Density-matrix bounds for BeO⁻ as its bond stretches, (9e, 8o)

The bond length is set to r = 1.2, 1.37, 1.6, 2 and 2.3 Å. At each point H is the Coulomb Hamiltonian of 9 electrons in the 8 natural orbitals of a ²A₁ CASSCF/cc-pVDZ solution, with 2 inner orbitals (2 a₁) kept full. This finite model is defined by its integrals in double precision, and its lower bounds say nothing about the continuum.

Orbitals at 1.37 Å (C2v labels; main atomic weights; outer means beyond the valence shells):
1 (a₁): σ on O; O 2s 84%, O 2p 13%
2 (a₁): σ on O; O 2p 78%, Be 2s 10%
3 (b₁), 4 (b₂): π; O 2p 88%, Be 2p 12%
5 (a₁): σ on Be; Be 2s 67%, Be 2p 25%
6 (b₁), 7 (b₂): π*; Be 2p 68%, O 2p 11%, non-valence 21%
8 (a₁): partly outer σ

E(r) is H's lowest doublet eigenvalue, in millihartree (mEh) from −89.474 hartree. The correlation energy will mean its depth below Φ, the high-spin determinant of these orbitals with most weight in that state. How do the lower bounds hold up along this path, and what do they prove about its shape?

Energy bounds are rounded outwards (lower ones down, upper ones up). The gaps and percentages that follow come from the printed numbers.

⟨H⟩ is linear in the one- and two-electron density matrices (the moments), so its minimum under conditions that every state obeys is a lower bound, here certified in interval arithmetic. The minimizing moments are called the optimum. With annihilators a, occupations n = a†a and their total N, ⟨B†B⟩ ≥ 0 for any linear combination B of monomials aa (D), a†a† (Q) or a†a (G). For aaa (T1) or a†aa (T2), the three-electron terms cancel in ⟨B†B + BB†⟩ ≥ 0. With S_z = S = 1/2, the sum rules are ⟨X(N↑ − 5)⟩ = ⟨X(N↓ − 4)⟩ = ⟨XS₊⟩ = 0 for X = 1 or a†a.

Full CI gives the trial state Ψ (²A₁), which is numerically exact, so the gaps below are the lower bounds' own slack.
r | natural occupations | weight of Φ | correlation energy | E ≤
1.2 Å | 2.00 1.98 1.96 1.96 1.00 0.04 0.04 0.02 | 0.95 | 109 | −83.413
1.37 Å | 2.00 1.97 1.96 1.96 1.00 0.05 0.05 0.02 | 0.94 | 121 | −120.944
1.6 Å | 2.00 1.96 1.94 1.94 1.00 0.06 0.06 0.03 | 0.93 | 138 | −98.084
2 Å | 2.00 1.92 1.92 1.92 1.02 0.08 0.08 0.06 | 0.89 | 165 | −12.262
2.3 Å | 2.00 1.96 1.96 1.95 1.00 0.06 0.04 0.04 | 0.92 | 114 | 41.572

Lower bounds, with each gap as a share of the correlation energy:
r | DQ | DQG | DQG+T1 | DQG+T1+T2
1.2 Å | −714 (579%) | −88.42 (4.6%) | −86.65 (3.0%) | −83.816 (0.37%)
1.37 Å | −861 (612%) | −127.14 (5.1%) | −125.03 (3.4%) | −121.494 (0.45%)
1.6 Å | −982 (641%) | −106.26 (5.9%) | −103.51 (3.9%) | −98.899 (0.59%)
2 Å | −1092 (654%) | −26.32 (8.5%) | −20.92 (5.2%) | −13.758 (0.91%)
2.3 Å | −887 (815%) | 19.9 (19%) | 28.05 (12%) | 40.727 (0.74%)
mean seconds | 0.3 | 0.6 | 1.1 | 9.1

Next is the DQG optimum, uncertified. An eigenvalue is the least value of a condition's mean square over B with coefficients of norm 1 (– if above −10⁻⁵). At 2.3 Å another doublet is so close that the optimum may resemble a mixture of states.
r | DQG gap | largest difference from Ψ's occupations | T1 eigenvalue | T2 eigenvalue | gap closed by T1
1.2 Å | 5.007 | 0.0043 | −0.0017 | −0.0026 | 35%
1.37 Å | 6.196 | 0.0061 | −0.0021 | −0.0035 | 34%
1.6 Å | 8.176 | 0.0099 | −0.0038 | −0.0061 | 34%
2 Å | 14.058 | 0.046 | −0.012 | −0.016 | 38%
2.3 Å | 21.672 | 0.65 | −0.011 | −0.026 | 38%

At 1.37 Å, Ψ has the leading weights |22221000⟩ 0.943, |22111110⟩ 0.014, |22021200⟩ 0.0092 (digits are occupations of that point's natural orbitals, in order). The DQG optimum violates T1, for example on orbitals 3, 4 [π], 5 [σ on Be] and 6, 7 [π*]. Take B₁ = a₅↑a₄↑a₃↑ and B₂ = a₇↑a₆↑a₅↑ (braces are anticommutators).
rounded mean of | Ψ | DQG
{B₁†, B₁} = n₃↑n₄↑n₅↑ + (1−n₃↑)(1−n₄↑)(1−n₅↑) = 1 − n₃↑ − n₄↑ − n₅↑ + n₃↑n₄↑ + n₃↑n₅↑ + n₄↑n₅↑ | 0.9570 | 0.9524
{B₂†, B₂} = n₅↑n₆↑n₇↑ + (1−n₅↑)(1−n₆↑)(1−n₇↑) | 0.0036 | 0.0015
{B₁†, B₂} = [n₅↑ + (1−n₅↑)]a†₃↑a†₄↑a₇↑a₆↑ = a†₃↑a†₄↑a₇↑a₆↑ | −0.0483 | −0.0485
In the last column the cross term's size exceeds the Cauchy–Schwarz limit √(0.9524×0.0015) = 0.0378. For B = B₁ + 15B₂, ⟨B†B + BB†⟩ = 0.9524 + 225×0.0015 − 30×0.0485 = −0.1651, against 0.3180 in Ψ. Alone, this 2×2 block gains next to nothing.

That optimum also violates T2, for example on orbitals 3, 4 [π] and 6, 7 [π*]. Take B₁ = a†₃↑a₄↓a₄↑ and B₂ = a†₆↓a₇↓a₄↓.
rounded mean of | Ψ | DQG
{B₁†, B₁} = (1−n₃↑)n₄↑n₄↓ + n₃↑(1−n₄↑)(1−n₄↓) = n₃↑ − n₃↑n₄↑ − n₃↑n₄↓ + n₄↑n₄↓ | 0.0239 | 0.0258
{B₂†, B₂} = n₄↓(1−n₆↓)n₇↓ + (1−n₄↓)n₆↓(1−n₇↓) | 0.0018 | 0.0005
{B₁†, B₂} = −[n₄↓ + (1−n₄↓)]a†₄↑a†₆↓a₇↓a₃↑ = −a†₄↑a†₆↓a₇↓a₃↑ | 0.0042 | 0.0058
In the last column the cross term's size exceeds the Cauchy–Schwarz limit √(0.0258×0.0005) = 0.0036. For B = B₁ − 4B₂, ⟨B†B + BB†⟩ = 0.0258 + 16×0.0005 − 8×0.0058 = −0.0126, against 0.0191 in Ψ. Alone, this 2×2 block gains next to nothing.

At 2.3 Å, where the DQG gap is largest in mEh, Ψ has the leading weights |22221000⟩ 0.918, |22211100⟩ 0.025, |21121011⟩ 0.011. The DQG optimum violates T1, for example on orbitals 2 [O 2pπ] and 7 [partly outer π]. For B = a₇↑a₂↓a₂↑, {B†, B} = n₂↑n₂↓n₇↑ + (1−n₂↑)(1−n₂↓)(1−n₇↑) = 1 − n₂↑ − n₂↓ − n₇↑ + n₂↑n₂↓ + n₂↑n₇↑ + n₂↓n₇↑ has the mean 0.001 in Ψ, but −0.004 in that optimum. Alone, this inequality gains next to nothing.

That optimum also violates T2, for example on orbitals 2, 3 [O 2pπ] and 7, 8 [partly outer π]. Take B₁ = a†₂↑a₃↓a₃↑ and B₂ = a†₇↑a₈↑a₃↓.
rounded mean of | Ψ | DQG
{B₁†, B₁} = (1−n₂↑)n₃↑n₃↓ + n₂↑(1−n₃↑)(1−n₃↓) = n₂↑ − n₂↑n₃↑ − n₂↑n₃↓ + n₃↑n₃↓ | 0.019 | 0.027
{B₂†, B₂} = n₃↓(1−n₇↑)n₈↑ + (1−n₃↓)n₇↑(1−n₈↑) | 0.012 | 0.008
{B₁†, B₂} = −[n₃↓ + (1−n₃↓)]a†₃↑a†₇↑a₈↑a₂↑ = −a†₃↑a†₇↑a₈↑a₂↑ | 0.014 | 0.019
In the last column the cross term's size exceeds the Cauchy–Schwarz limit √(0.027×0.008) = 0.015. For B = B₁ − 2B₂, ⟨B†B + BB†⟩ = 0.027 + 4×0.008 − 4×0.019 = −0.017, against 0.011 in Ψ. Alone, this 2×2 block gains next to nothing.

One point's lower bound and another's upper bound enclose E(2.3 Å) − E(1.37 Å), which the trial energies put at 162.516.
conditions | at least | at most | width over that
DQG | 19.9 − (−120.944) = 140.844 | 41.572 − (−127.14) = 168.712 | 17%
DQG+T1 | 28.05 − (−120.944) = 148.994 | 41.572 − (−125.03) = 166.602 | 11%
DQG+T1+T2 | 40.727 − (−120.944) = 161.671 | 41.572 − (−121.494) = 163.066 | 0.86%
DQG proves that 1.37 Å is the lowest of these points in this orbital space, whereas DQ cannot rule out 1.2 Å, 1.6 Å, 2 Å or 2.3 Å.